A stack of six layers of electrons

Fermions with the Coulomb interaction fill parallel planes, each with density 1/(πr_s²) and a neutralizing background in that plane, with no tunnelling. In Hartree units, we bound the ground-state energy per particle, ε, for d = 0.4, 0.8 and 2.

Layer | Height z | Charge | r_s | Flavours | Principal masses
1 | 0 | −1 | 1 | 2 | 5, 20
2 | d | −1 | 1 | 1 | 2, 4
3 | 2d | −1 | 1 | 2 | 1, 4
4 | 3d | −1 | 0.6 | 4 | 1, 4
5 | 4d | −1 | 1.5 | 2 | 1, 9
6 | 5d | −1 | 0.6 | 1 | 1

Bounds on ε are rounded outwards (lower ones down, upper ones up). Gaps and the trial's gain come from the printed numbers.

A layer with ν flavours has kinetic energy at least t = 1/(ν m r_s²), and its Fermi sea has the exchange energy −8/(3π√ν r_s), with m the masses' geometric mean and exchange reduced by the ellipse. From above, each layer is independently a sea, a polarized sea or a crystal (a polarized determinant of Gaussians on a triangular lattice). Let x be its share of the particles.

Layer | Share x | t | Exchange | Best state | Kinetic | Potential
1 | 9/81 | 0.0500 | −0.583 | crystal | 0.1794 | −0.9433
2 | 9/81 | 0.3536 | −0.842 | sea | 0.3536 | −0.8425
3 | 9/81 | 0.2500 | −0.583 | sea | 0.2500 | −0.5827
4 | 25/81 | 0.3472 | −0.687 | sea | 0.3472 | −0.6867
5 | 4/81 | 0.0741 | −0.372 | polarized | 0.1481 | −0.5259
6 | 25/81 | 2.7778 | −1.41 | sea | 2.7778 | −1.4147
So Σxt = 1.0408 and ε ≤ 0.122.

From below (Onsager, Lieb–Narnhofer), smear each charge of layer i, and its background, over a ball of radius Rᵢ, and let zᵢⱼ be the layers' distances. By Newton's theorem that can only lower repulsion. The smeared energy is positive, once the self-energies 3x/(5R) are added. A sheet's potential is −2πn|z|, so unsmearing the backgrounds costs xᵢ⟨|zᵢⱼ + h − h′| − zᵢⱼ⟩/r_s,j² for each ordered pair of layers, h and h′ being heights in their balls. Within a layer that's 18xR/(35r_s²). For hollow shells 3/5 and 18/35 become 1/2 and 2/3.

d = 0.4 | 1 | 2 | 3 | 4 | 5 | 6
R | 0.78 | 0.67 | 0.59 | 0.55 | 0.57 | 0.6
R/r_s | 0.78 | 0.67 | 0.59 | 0.92 | 0.38 | 1.0
self-energy | 0.0855 | 0.0995 | 0.1130 | 0.3367 | 0.0520 | 0.3086
own background | 0.0446 | 0.0383 | 0.0337 | 0.2425 | 0.0064 | 0.2646
The overlap 3–4 (0.59 + 0.55 > 0.4) costs 0.0296, 1–2 (0.78 + 0.67 > 0.4) costs 0.0220, 2–3 (0.67 + 0.59 > 0.4) costs 0.0147, 5–6 (0.57 + 0.6 > 0.4) costs 0.0143 and 4–5 (0.55 + 0.57 > 0.4) costs 0.0124. The remaining overlaps 1–3, 1–4, 2–4, 2–5, 3–5 and 4–6 together cost 0.0061. So ε ≥ 1.0408 − 0.9953 − 0.6301 − 0.0991, which certifies −0.684.

d = 0.8 | 1 | 2 | 3 | 4 | 5 | 6
R | 0.92 | 0.84 | 0.79 | 0.62 | 0.83 | 0.64
R/r_s | 0.92 | 0.84 | 0.79 | 1.0 | 0.55 | 1.1
self-energy | 0.0725 | 0.0794 | 0.0844 | 0.2987 | 0.0357 | 0.2894
own background | 0.0526 | 0.0480 | 0.0451 | 0.2734 | 0.0094 | 0.2822
The overlap 1–2 (0.92 + 0.84 > 0.8) costs 0.0076, 3–4 (0.79 + 0.62 > 0.8) costs 0.0059, 2–3 (0.84 + 0.79 > 0.8) costs 0.0051, 5–6 (0.83 + 0.64 > 0.8) costs 0.0035 and 4–5 (0.62 + 0.83 > 0.8) costs 0.0032. The remaining overlaps 1–3 and 3–5 together cost less than 0.0001. So ε ≥ 1.0408 − 0.8601 − 0.7107 − 0.0254, which certifies −0.556.

d = 2 | 1 | 2 | 3 | 4 | 5 | 6
R | 1.08 | 1.08 | 1.08 | 0.65 | 1.6 | 0.65
R/r_s | 1.1 | 1.1 | 1.1 | 1.1 | 1.1 | 1.1
self-energy | 0.0617 | 0.0617 | 0.0617 | 0.2849 | 0.0185 | 0.2849
own background | 0.0617 | 0.0617 | 0.0617 | 0.2866 | 0.0181 | 0.2866
The overlaps 1–2, 2–3, 4–5 and 5–6 together cost less than 0.0001. So ε ≥ 1.0408 − 0.7734 − 0.7764 − 0.0001, which certifies −0.510.

ε ≥ | d = 0.4 | d = 0.8 | d = 2
equal shells | −0.770 (R = 0.48) | −0.639 (R = 0.56) | −0.621 (R = 0.6)
unequal shells | −0.758 | −0.619 | −0.571
unequal balls | −0.684 | −0.556 | −0.510
best gap/0.919, the trial's gain over Σxt | 88% | 74% | 69%